Sums of squares for the gap of a qubit chain with a matrix-product ground state

On an infinite chain with the states |0⟩, |1⟩, Ω has amplitudes ⋯A(s₁)A(s₂)⋯, where
A(0) = [[2,2], [3,1]]
A(1) = [[1,−2], [1,2]]
In H = Σhᵢ, each h projects 3 adjacent sites on the kernel of their density matrix in Ω. Bound the bulk gap Δ.

All bounds are rounded outwards (lower ones down, upper ones up). The percentage width comes from the printed bounds.

The entries of A(s₁)A(s₂)A(s₃) give the 3-site states that occur in Ω:
(1,1): 38|000⟩ + 16|001⟩ + 8|010⟩ + 4|011⟩ − 8|100⟩ − 4|101⟩ − 20|110⟩ − 7|111⟩
(1,2): 26|000⟩ − 8|001⟩ + 8|010⟩ − 8|011⟩ − 8|100⟩ + 8|101⟩ − 8|110⟩ − 10|111⟩
(2,1): 39|000⟩ + 16|001⟩ − 4|010⟩ + 28|100⟩ + 12|101⟩ + 12|110⟩ + 5|111⟩
(2,2): 25|000⟩ − 4|001⟩ + 4|010⟩ − 16|011⟩ + 20|100⟩ − 8|101⟩ + 8|110⟩ − 2|111⟩
They span 4 of 8 dimensions. Products of length 2 span all 2×2 matrices and 3 sites have exactly 4 zero-energy states. So on any longer stretch those differ only by their end indices, and Ω is the infinite chain's only one. The range of h is the orthogonal complement, spanned by these vectors:
|001⟩ − |011⟩ − |100⟩ + |110⟩
4|010⟩ + 4|011⟩ − |101⟩ + 4|110⟩ − 4|111⟩
4|000⟩ − 4|001⟩ − 4|010⟩ + 4|011⟩ − 5|100⟩ − 4|101⟩ + 5|110⟩ + 4|111⟩
9|010⟩ − |100⟩ + |101⟩ + |110⟩ + 8|111⟩

The transfer map E(X) = ΣA(s)XA(s)ᵀ is [[5,2,2,8], [7,4,4,−2], [7,4,4,−2], [10,5,5,5]] on X₁₁,X₁₂,X₂₁,X₂₂. From x²(x − 1)(x − 17) = 0 its top eigenvalue is λ = 17, with left eigenvector L = [[2,1], [1,1]] and right R = [[4,2], [2,5]]. The next in modulus is 1, so the correlation length is 0.353.

One site has density matrix [[257,36], [36,32]]/289. A single mode Σₓe^(ikx)(Oₓ − ⟨O⟩)Ω is orthogonal to Ω, so Δ is at most its energy f/S, where f and S are the Fourier sums over all x of ⟨O₀†HOₓ⟩ and of the connected Cₓ = ⟨O₀†Oₓ⟩. Cₓ and S come from unrounded values. Leaving out each O that repeats a bound:
O | ⟨O⟩ | C₀, C₁, C₂ | f | k | S | Δ ≤
|0⟩⟨0| | 257/289 | 0.0985, 0.0431, 0.0155 | 0.166 + 0.111 cos k + 0.0273 cos 2k | 0 | 0.218 | 1.40
|0⟩⟨1| | 36/289 | 0.0952, −0.0123, 0.0123 | 0.165 − 0.00651 cos k + 0.0274 cos 2k | π | 0.143 | 1.40
|1⟩⟨0| | 36/289 | 0.874, −0.0123, 0.0123 | 1.50 + 0.230 cos k + 0.0416 cos 2k | π | 0.921 | 1.43
Optimizing a plane wave of one tensor B that replaces the A's on 1, 2, 3, 4, 5, 6 sites (4, 8, 16, 32, 64, 128 parameters, 0.1 s) gives Δ ≤ 0.882679, 0.882679, 0.882679, 0.882679, 0.882679, 0.882679 at k = 0.

A short certificate, checked exactly, is M = 0.5{h₁,h₂} + 0.5{h₂,h₃} + {h₁,h₃} + 0.04h₁ + 0.07h₂ + 0.03h₃ ≥ 0, with h² = h. The anticommutators have total weight 1 at each distance up to 2, as in H², and farther terms commute and have products ≥ 0. So the translates of M add up to at most H² − 0.86H, and Δ ≥ 0.86.

Lower bounds. Let εₘ be the least nonzero level of m consecutive terms with open ends. Terms more than 2 apart commute, so their products are ≥ 0, and ‖h‖ ≤ 1. Squaring the block and adding its translates, as Knabe did, then gives Δ ≥ (mεₘ − 2²)/(m − 2). Gosset and Mozgunov's weights j(m + 1 − j) on the terms give (16/13)(ε₇ − 31/48) at m = 7. More flexibly, a semidefinite program makes Σᵢⱼhᵢhⱼ/(m − |i − j|) − γΣhᵢ/m + Y⊗1 − 1⊗Y ≥ 0 on the block, where Y acts on the excited states of m − 1 terms, within each class of strings that they connect. Over all translates Y cancels and only distant products are missing, so H² ≥ γH and Δ ≥ γ.
m | largest matrix | εₘ ≥ | Knabe | Gosset–Mozgunov | unknowns in Y | γ | seconds
3 | 32 | 0.9044 | none | none | 78 | 0.882657 | 0.03
4 | 64 | 0.8968 | none | none | – | not run | <0.01
5 | 128 | 0.8927 | 0.1545 | none | – | not run | 0.01
6 | 256 | 0.8903 | 0.335 | 0.128 | – | not run | 0.04
7 | 512 | 0.8887 | 0.444 | 0.298 | – | not run | 0.3

What mattered at m = 3. Each version of that inequality is limited by a worst block state (uncertified), whose products at distance 0, 1, … add up to about the best γ, in units of its energy. With Y = 0 it has 25, 50, 25% of its energy on successive terms, whereas Y forces equal shares.
version | products by distance | γ
Y = 0 | 1.000, −0.143, 0.0001 | 0.856
full | 1.000, −0.117, 0.0001 | 0.882657

So 0.882657 ≤ Δ ≤ 0.882679, a width of 0.0025% of the upper bound. A ring of 14 sites has gap 0.882678 (uncertified).